The transverse-field Ising model on an 8-site fragment of the triangular lattice, at Γ = 2

With Pauli matrices on 8 sites, H = C − Γ Σ Xᵢ and C = Σ J ZᵢZⱼ over 11 bonds:
J = −1 on 1–3, 2–5, 3–4, 3–6, 4–5, 4–6, 4–7, 5–7, 6–7, 6–8, 7–8
Bound the lowest energy E₀.

Bounds are rounded outwards (lower ones down, upper ones up), and the values g(b) are rounded down before they are summed. Errors come from the printed bounds.

C is least, −11, in 2 configurations, such as all up. So −11 − 8×2 = −27 ≤ E₀ ≤ −16, the energy with every X = 1. Give each site half of its bonds' energy, of size at most ½Σ|J|. Xᵢ anticommutes with that, so E₀ ≥ −2×√(2² + 0.5²) − √(2² + 1²) − 2×√(2² + 1.5²) − 3×√(2² + 2²) ≥ −19.845.

No off-diagonal element is positive, so E₀ ≥ min Hψ/ψ over configurations, for any ψ > 0 (Barta). Take ψ = r^(C/2) with r = 0.766. If flipping site i raises C by 2bᵢ, then Hψ/ψ = Σ g(bᵢ) with g(b) = −b/2 − 2×0.766ᵇ, which is at least −2.689 at b = 4, −2.399 at 3, −2.174 at 2, −2.032 at 1, −2 at 0, −2.111 at −1, −2.409 at −2, −2.95 at −3, −3.81 at −4. The worst configuration at each value of C:
C | configurations | down spins of the worst | Hψ/ψ
−11 | 2 | {} | 3g(4) + 2g(3) + g(2) + 2g(1) ≥ −19.103
−9 | 4 | {1} | 3g(4) + g(3) + g(2) + 2g(1) + g(−1) ≥ −18.815
−7 | 8 | {1,2} | 3g(4) + g(2) + 2g(1) + 2g(−1) ≥ −18.527
−5 | 12 | {3} | g(4) + g(3) + 3g(2) + g(1) + g(−1) + g(−3) ≥ −18.703
−3 | 36 | {6} | g(3) + 2g(2) + 3g(1) + g(0) + g(−4) ≥ −18.653
−1 | 60 | {1,6} | g(3) + 2g(2) + g(1) + g(0) + 2g(−1) + g(−4) ≥ −18.811
1 | 56 | {1,2,4} | 3g(2) + 4g(−1) + g(−4) ≥ −18.776
3 | 52 | {5,6} | 2g(1) + 3g(0) + g(−1) + g(−3) + g(−4) ≥ −18.935
5 | 26 | {1,5,6} | 3g(0) + 3g(−1) + g(−3) + g(−4) ≥ −19.093
So Barta's bound is E₀ ≥ −19.103.

The eigenvector certifies −18.04286 ≤ E₀ ≤ −18.04285. It has mean X ≈ 0.82, and weight ≈ 0.16 on the 2 minima of C. Optimized Barta and Rayleigh bounds, with sizes counted after symmetry, and errors from that upper end relative to the 2.04285 that it gains below −16:
  log ψ ∝ C (1 parameter): −19.099 (52%) and −17.941 (5.0%)
  a weight per bond (6 parameters): −19.017 (48%) and −17.951 (4.5%)
  + ZᵢZⱼ at distance 2 (12 parameters): −18.459 (20%) and −18.030 (0.63%)
  + all ZᵢZⱼ (16 parameters): −18.362 (16%) and −18.0337 (0.45%)
  + any function of each bᵢ (21 parameters): −18.147 (5.1%) and −18.04192 (0.046%)
Minimizing ⟨H⟩ subject only to ⟨O†O⟩ ≥ 0 needs no enumeration. It gives −18.283 (12%; 53 moments) with O spanned by 1 and single Paulis, −18.283 (12%; 102 moments) with bond ZZ too and −18.0506 (0.38%; 512 moments, 0.1 s) with all bond strings.

The two simple lower bounds at other fields, each retuned:
Γ | anticommutation ≥ | r | Barta ≥ | E₀ ≤
0.25 | −11.24 | 0.43 | −11.33 | −11.12
1 | −13.97 | 0.624 | −13.58 | −12.85
3 | −26.77 | 0.8363 | −26.03 | −25.16
10 | −80.90 | 0.9497 | −80.56 | −80.29